Zero-range trimers of two identical ³⁹K bosons and one ⁸⁸Sr atom

Two identical ³⁹K bosons and one ⁸⁸Sr atom are at rest in the continuum, with orbital angular momentum L = 0. Units are such that ħ²/2m = 1 and 39/88. The ³⁹K–⁸⁸Sr and ³⁹K–³⁹K pairs have zero-range s-wave forces, which act only while the third particle's wave number q is below Λ = 1. The scattering length is a₁ = −30, −200, −3000, ∞, 5000, 100 or 40 for the first, with a₂ = −300. Enclose the trimers' energies E = −B.

Bounds and ranges are rounded outwards (lower ends down, upper ends up), with λ and each entry of Schur's maximum rounded up. Percentage excesses come from the printed bounds.

Counting levels. Below the dimer threshold, the number of levels under −B equals the number of eigenvalues above 1 of the Skorniakov–Ter-Martirosian kernel K(q, q′) on 0 < q < Λ (Birman–Schwinger). With k = ħ²/2m, a pair ij and its spectator l have kinetic energy κp² + νq², where κ = kᵢ + kⱼ and ν = kₗ + kᵢkⱼ/κ, and d(q) is the pair's inverse scattering amplitude. Passing a particle k from a pair κ to a pair κ′ contributes w/(π sin φ) times the Legendre function Q₀(z) = artanh(1/z), where sin φ = k/√(κκ′) and w counts the exchanges:
³⁹K–⁸⁸Sr has κ = 127/88 and ν = 166/127, so d₁(q) = √(0.9057q² + (88/127)B) − 1/a₁;
³⁹K–³⁹K has κ = 2 and ν = 83/88, so d₂(q) = √((83/176)q² + (1/2)B) − 1/a₂;
w = 1 and sin φ ≈ 0.3071 give K₁₁ ≈ 1.037 Q₀[((127/88)q² + (127/88)q′² + B)/((39/44)qq′)]/√(d₁(q) d₁(q′));
w = √2 and sin φ ≈ 0.5886 give K₁₂ ≈ 0.7648 Q₀[(2q² + (127/88)q′² + B)/(2qq′)]/√(d₁(q) d₂(q′)).
K is symmetric, and its other blocks vanish. These decimals are rounded, and everything is calculated from the unrounded κ, ν and sin φ.

Scale invariance. At B = 1/a = 0 and without the cut-off, each block multiplies q^(is − 1/2) by 2w sinh(φs)/[s sin 2φ cosh(πs/2)], with q measured in units of √κ. At s = 0 these form the matrix [1.0680, 1.8704; 1.8704, 0], whose top eigenvalue is at most λ = 2.48. It falls to 1 at s₀ ∈ [1.02980, 1.02981], so when every a is infinite there is an Efimov tower, with energy ratios tending to exp(2π/s₀) ≈ 446. Since Q₀ is positive and falls as B grows, Schur's test rules out levels below −B if d(q) ≥ λq√(ν/κ) for all q < Λ. Take a₁ = −200. The worst q is Λ, so B ≤ max of κ(λΛ√(ν/κ) + 1/a)² − νΛ², that is of 6.70 and 4.84.

Sharper tests. A trace of K² or K⁴ below 1 also excludes levels. For two-sided bounds, K is interpolated at n Gauss points on each of about 5 panels (more at shallower depths). Analyticity bounds the error in the Hilbert–Schmidt norm by a δ ∝ 3⁻ⁿ, and no eigenvalue moves by more. For the lowest level:
test | B ≥ | B ≤ | its excess over the best lower bound | time
Schur's test | – | 6.70 | 12628% | <0.01 s
tr K² < 1 | – | 0.0944 | 79% | 0.07 s
tr K⁴ < 1 | – | 0.0586 | 11% | 0.06 s
n = 7, δ ≈ 0.11 | 0.027 | 0.095 | 80% | 0.07 s
n = 10, δ ≈ 0.0040 | 0.0514 | 0.0539 | 2.4% | 0.08 s
n = 14, δ ≈ 5.0×10⁻⁵ | 0.052626 | 0.052656 | 0.028% | 0.1 s
n = 19, δ ≈ 2.1×10⁻⁷ | 0.05264115 | 0.05264140 | 0.00047% | 0.1 s
At that level K's largest eigenvalues in size are about 1.000, −0.570, 0.198, −0.118 and 0.039; all but the 1 are slack in the traces. The leading eigenvector is 64% ³⁹K–⁸⁸Sr and 36% ³⁹K–³⁹K. As the depth below threshold shrinks, the three highest eigenvalues rise (uncertified; the trace runs over all, unrounded):
depth | first | second | third | tr K²
5 | 0.0536 | 0.00029 | 2.1×10⁻⁶ | 0.003800
0.5 | 0.4203 | 0.0275 | 0.00207 | 0.2343
0.05 | 1.012 | 0.2036 | 0.0412 | 1.415
0.005 | 1.442 | 0.4934 | 0.1579 | 3.125
0.0005 | 1.688 | 0.7698 | 0.3208 | 4.745
5×10⁻⁶ | 1.833 | 1.037 | 0.5583 | 6.497
5×10⁻⁸ | 1.839 | 1.058 | 0.5912 | 6.706

The spectrum, with n = 19 (14 for the last column) and up to five levels. Depths are measured from the threshold.
a₁ | threshold B | depths of the levels | any other is shallower than
−30 | 0 | [0.04338, 0.04339] | 1×10⁻⁹
−200 | 0 | [0.05264, 0.05265]; [2.005×10⁻⁵, 2.006×10⁻⁵] | 1×10⁻⁹
−3000 | 0 | [0.05426, 0.05427]; [8.090×10⁻⁵, 8.091×10⁻⁵] | 1×10⁻⁹
∞ | 0 | [0.05437, 0.05438]; [8.645×10⁻⁵, 8.647×10⁻⁵] | 1×10⁻⁹
5000 | 5.773×10⁻⁸ | [0.05444, 0.05445]; [8.981×10⁻⁵, 8.982×10⁻⁵]; [3.047×10⁻⁸, 3.048×10⁻⁸] | 1×10⁻⁹
100 | 0.0001443 | [0.05780, 0.05781]; [0.0001906, 0.0001907] | 1×10⁻⁸
40 | 0.0009020 | [0.06265, 0.06266]; [0.0001636, 0.0001637] | 9×10⁻⁸
At a₁ = −30, −200 and −3000 the trimer is Borromean, as no pair binds.